TM gap above band 2 of a square photonic crystal of round rods, with plane group p4mm

Light in the plane of an infinite crystal obeys −∇²E = (2πν)² εE, for the field perpendicular to the plane, where ν is 1 over the vacuum wavelength. The cell is spanned by perpendicular vectors of length 1. With centres in fractional coordinates, ε = 6 in a disc of radius 0.07 centred at (0, 0); ε = 6 in a disc of radius 0.15 centred at (1/2, 1/2); and ε = 1 elsewhere. Bound max ν₂(k) and min ν₃(k) over the Brillouin zone.

Bounds, including that on |k|, are rounded outwards (lower ones down, upper ones up). So are the percentages that bound gap/midgap, which come from the printed bounds on ν.

Wave vectors are listed in the reciprocal basis, so exp(2πi G·r) is periodic for integers G = (h, j), and |G|² = h² + j². The discs fill f = π×0.07² ≈ 0.01539 and π×0.15² ≈ 0.07069 of the cell. So ε has mean 1.430 and Fourier coefficients 5 × Σ f F S, where F = 2J₁(x)/x at x = 2π|G| × radius, and S is the mean of exp(−2πi G·r) over the centres. These are the first few, with each entry calculated from unrounded values:

G | G² | x | F | S | coefficient
(1, 0) | 1 | 0.44, 0.94 | 0.976, 0.893 | 1, −1 | −0.240
(1, 1) | 2 | 0.62, 1.33 | 0.952, 0.794 | 1, 1 | 0.354
(2, 0) | 4 | 0.88, 1.88 | 0.906, 0.617 | 1, 1 | 0.288
(2, 1) | 5 | 0.98, 2.11 | 0.884, 0.539 | 1, −1 | −0.122
(2, 2) | 8 | 1.24, 2.67 | 0.819, 0.339 | 1, 1 | 0.183
(3, 0) | 9 | 1.32, 2.83 | 0.798, 0.283 | 1, −1 | −0.039
(3, 1) | 10 | 1.39, 2.98 | 0.777, 0.232 | 1, 1 | 0.142

Write [g] for a function's matrix in the kept plane waves. Ritz's method, with [ε], gives upper bounds. By Cauchy–Schwarz, multiplication by a positive g is at least the operator that is [1/g]⁻¹ on those waves and 0 on the rest. Apply that to g = c − ε, with a constant c > 6. The omitted waves then decouple and see ε = c. So replacing [ε] by c − [1/g]⁻¹ gives lower bounds, so long as each omitted wave has |k + G|² ≥ cν².

For example, at k = (1/2, 0) keep the two waves with |k + G|² = 0.25, the next having 1.25. The better standing wave puts 0.0861 + 0.0481 of its square in the discs, so its Ritz value is ν² ≈ 0.25/(0.1342×6 + 0.8658×1), and ν₁ ≤ 0.387. For ν = 0.337, c ≈ 11.01, and the replacement's larger eigenvalue is c − 1/(0.1342×0.19960 + 0.8658×0.099900) ≈ 2.182, at most |k|²/ν² ≈ 2.201. So ν₁ ≥ 0.337 there.

Symmetry and time reversal leave 1/8 of the zone, a triangle with corners Γ = (0, 0), X = (1/2, 0) and M = (1/2, 1/2). There |k| ≤ 0.7072, so c = (least omitted |G| − 0.7072)²/0.93², rounded down, serves up to ν = 0.93. Where a coarse search puts the edges:

waves | next G² | c | ν₂ at Γ | ν₃ at M | time
13 | 5 | 2.7 | ≤ 0.650, no lower bound | ≤ 0.679, no lower bound | 4 ms
45 | 16 | 12.5 | [0.605, 0.624] | [0.6633, 0.6729] | 10 ms
137 | 45 | 41.6 | [0.6204, 0.6224] | [0.6706, 0.6718] | 39 ms
349 | 113 | 113 | [0.62171, 0.62220] | [0.67140, 0.67163] | 0.3 s

With 349 waves, the symmetry points and corners have:

k | vacuum ν² | ν₂ | ν₃
Γ | 0, 1 (×4) | [0.621, 0.623] | [0.874, 0.875]
X | 1/4 (×2), 5/4 (×4) | [0.452, 0.454] | [0.835, 0.836]
M | 1/2 (×4) | [0.601, 0.603] | [0.671, 0.672]

The quadratic form is convex in k. So on a triangle, the top Ritz value in the centre's two lowest states is greatest at a corner, and bounds ν₂ from above. Five triangles give ν₂ ≤ 0.6339:

corners | its ν there
Γ, (1/8, 0), (1/8, 1/8) | 0.6312, 0.6142, 0.6097
(1/8, 0), (1/4, 0), (1/8, 1/8) | 0.6133, 0.5818, 0.6124
(1/8, 1/8), (1/4, 0), (1/4, 1/4) | 0.6112, 0.5863, 0.5761
(1/4, 0), X, (1/4, 1/4) | 0.5775, 0.4766, 0.6020
(1/4, 1/4), X, M | 0.6035, 0.4708, 0.6339

For ν₃, take the lower-bound form, replace it by its tangent in k at the centre, and add a large penalty, of rank two, on its own two lowest states there. The least eigenvalue is then at most ν₃², and concave in k, so it's least at a corner. Five triangles give ν₃ ≥ 0.6482:

corners | its ν there
Γ, X, (1/4, 1/4) | 0.8089, 0.7614, 0.7165
(1/4, 1/4), X, (1/2, 1/4) | 0.6914, 0.8146, 0.7294
(1/4, 1/4), (1/2, 1/4), (3/8, 3/8) | 0.7265, 0.7118, 0.6792
(3/8, 3/8), (1/2, 1/4), (1/2, 3/8) | 0.6680, 0.7293, 0.6873
(3/8, 3/8), (1/2, 3/8), M | 0.6815, 0.6825, 0.6482

Now bisect the worst cell repeatedly, each half keeping its parent's bound if that is better.

triangles | max ν₂ ≤ | min ν₃ ≥ | gap/midgap ≥ | time
1 + 1 | 0.7221 | 0.5422 | not proved | 0.1 s
5 + 5 | 0.6339 | 0.6482 | 2.2% | 0.6 s
20 + 20 | 0.6223 | 0.6713 | 7.5% | 2.4 s
20 + 80 | 0.6223 | 0.6714 | 7.5% | 7.6 s

So 0.6223 < ν < 0.6714 has no TM mode. Conversely ν₂ ≥ 0.62171 at Γ and ν₃ ≤ 0.67163 at M, which encloses both edges and limits the ratio to 7.8%. Before rounding, the cutoff's uncertainty in those two levels makes up nearly all of the enclosures' combined width. Those two Ritz states hold 70% and 16% of their electric energy where ε = 6.

TE modes fill this gap: band 2 runs from below 0.485 at X to above 0.874 at Γ.

With 145 waves and other sizes:

radius | max ν₂ | min ν₃
0.055, 0.135 | [0.651, 0.655] | [0.683, 0.685]
0.065, 0.145 | [0.629, 0.633] | [0.674, 0.677]
0.075, 0.155 | [0.609, 0.612] | [0.664, 0.667]
0.085, 0.165 | [0.589, 0.592] | [0.653, 0.655]

Raising ε anywhere lowers every frequency, so 0.633 < ν < 0.664 stays free of TM modes even if each radius errs independently by up to 0.005.